Band minimum with Rashba spin–orbit coupling and a Zeeman term, in a rectangular lattice with plane group pm

A spin-½ particle in the infinite plane has H = p² + 0.6 p₁σy − 0.6 p₂σx + 0.2 σz + V, where p₁ and p₂ are the components of −i∇ along ∇x and across it (on the side of ∇y), and

V = 0.2 C₁ − 0.1 C₂ − 0.2 C₃
C₁ = cos y
C₂ = cos x
C₃ = cos x sin y

The coordinates are the phases bᵢ·r of the cell's reciprocal basis, so ∇² = ∂x² + 0.75∂y², with energies in units of ħ²b₁²/2m. Reciprocal vectors G = (h, j) have integer entries, and |G|² = h² + 0.75j². Bound its least energy E₁ over all Bloch vectors. Γ is the point k = 0.

Bounds are rounded outwards (lower ones down, upper ones up), and squared distances are rounded up. Percentages come from the printed numbers.

Term by term V ≥ −(0.2×1 + 0.1×1 + 0.2×1) = −0.5, and subdividing the cell proves V ≥ v = −0.383. First bound E₀, the least energy of p² + V, whose eigenfunction is positive and so fully symmetric.

function | t = p² | mean square
f₁ = 1 | 0 | 1
f₂ = cos y | 0.75 | 1/2
f₃ = cos x | 1 | 1/2
f₄ = cos x cos y | 1.75 | 1/4
f₅ = cos x sin y | 1.75 | 1/4
f₆ = cos 2y | 3 | 1/2
f₇ = cos x sin 2y | 4 | 1/4

C₁f₁ = f₂
C₂f₁ = f₃
C₃f₁ = f₅
Vf₁ = 0.2 f₂ − 0.1 f₃ − 0.2 f₅
C₁f₂ = (1/2) f₁ + (1/2) f₆
C₂f₂ = f₄
C₃f₂ = (1/2) f₇
Vf₂ = 0.1 f₁ − 0.1 f₄ + 0.1 f₆ − 0.1 f₇

Orthogonal to f₁ and f₂, p² + V ≥ t + v ≥ 0.75 − 0.383 = 0.367. So E = −0.041 is a lower bound if the Schur complement of p² + V − E on f₁ and f₂ is nonnegative. Each other function lowers that by at most the product of its couplings over t + v − E, which leaves [[a, b], [b, c]], with
a = 0.041 − 0.005/0.658 − 0.01/1.408 ≥ 0.0262
c = 0.3955 − 0.0025/1.408 − 0.005/2.658 − 0.0025/3.658 ≥ 0.3911
b = 0.1
As a > 0 and ac ≥ b², E₀ ≥ −0.041. From above, f₁ + u f₂ has energy (0.2 u + 0.375 u²)/(1 + 0.5 u²), and u = −0.26 gives E₀ ≤ −0.025. More functions give −0.0365 ≤ E₀ ≤ −0.0364.

Without V the least energy is min [p² − √(0.36 p² + 0.04)] = −0.2, so E₁ ≥ −0.583. Multiplying the minimizing spinor plane wave by that eigenfunction gives E₁ ≤ E₀ − 0.2 ≤ −0.236. Completing squares, H = (p₁ + 0.3σy)² + (p₂ − 0.3σx)² − 0.18 + 0.2σz + V. A gauge field, even a matrix one, can't bring the kinetic energy below that of the spinor's modulus, so this diamagnetic inequality gives E₁ ≥ E₀ − 0.18 − 0.2 ≥ −0.417. Or give a share s of p² to the spin terms and the rest to V, and add the two parts' least energies. These rows include the best of s = 0.1, 0.2, …, 0.9:

s | spin part ≥ | lattice part ≥ | E₁ ≥
0.4 | −0.270 | −0.059 | −0.329
0.6 | −0.217 | −0.083 | −0.300
0.8 | −0.202 | −0.136 | −0.338

V's symmetries, with the spin turned to match and time reversed for each reflection, leave 1/2 of the zone, a quadrilateral with corners X = (1/2, 0), X′ = (−1/2, 0), S = (1/2, 1/2) and S′ = (−1/2, 1/2). Keep 82 spinor waves, and use H ≥ p² − 0.6 |p| − 0.583 on the rest, with |p| ≥ |G| − max |k|, in a Schur complement at energy 0.5, to get a lower matrix. Cut the domain into cells, and let μ be the lower matrix's least eigenvalue at k, which is at most the lowest band there. For any point c, μ − |k − c|² is concave in k, so its least value at the corners bounds the whole cell. With rounded entries, eight triangles give E₁ ≥ −0.296:

corners | μ there | c | squared distance to c | least difference
(−1/4, 1/8), X′, S′ | −0.234, −0.184, −0.144 | (−0.33, 0.2) | 0.011, 0.059, 0.097 | −0.245
(0, 0), X′, (0, 1/4) | −0.250, −0.184, −0.245 | (−0.18, 0.11) | 0.042, 0.112, 0.048 | −0.296
(0, 1/4), (−1/4, 1/8), S′ | −0.245, −0.234, −0.144 | (−0.16, 0.33) | 0.031, 0.040, 0.138 | −0.282
(0, 1/4), (0, 1/2), S′ | −0.245, −0.232, −0.144 | (−0.16, 0.34) | 0.032, 0.045, 0.135 | −0.279
(0, 1/4), S, (0, 1/2) | −0.245, −0.144, −0.232 | (0.16, 0.34) | 0.032, 0.135, 0.045 | −0.279
(1/4, 1/8), S, (0, 1/4) | −0.235, −0.144, −0.245 | (0.16, 0.33) | 0.040, 0.138, 0.031 | −0.282
X, (0, 0), (0, 1/4) | −0.184, −0.250, −0.245 | (0.18, 0.11) | 0.112, 0.042, 0.048 | −0.296
X, S, (1/4, 1/8) | −0.184, −0.144, −0.235 | (0.32, 0.2) | 0.063, 0.100, 0.010 | −0.247

Ritz's value at Γ gives E₁ ≤ −0.249429. The slack is the distance to the best upper bound, as a share of E₀ − E₁ ≈ 0.213. Now bisect the worst cell repeatedly, each half keeping its parent's bound if that is better. Here the corner values and distances aren't rounded.

method | E₁ ≥ | slack | time
diamagnetic | −0.417 | 79% | –
sharing, s = 0.6 | −0.300 | 24% | –
two triangles | −0.463 | 100% | 12 ms
eight triangles | −0.293 | 20% | 72 ms
30 triangles | −0.2565 | 3.3% | 0.3 s
120 triangles | −0.249518 | 0.042% | 1.1 s

So −0.249518 ≤ E₁ ≤ −0.249429. The spin terms gain between 1.06 and 1.07 times what they do without V. At other couplings:

spin–orbit terms times | E₀ − E₁ | without V | a near-best k
0.5 | [0.202, 0.203] | 0.200 | (0, 0)
1 | [0.212, 0.214] | 0.200 | (0, 0)
1.5 | [0.303, 0.304] | 0.252 | (0.24, 0.50)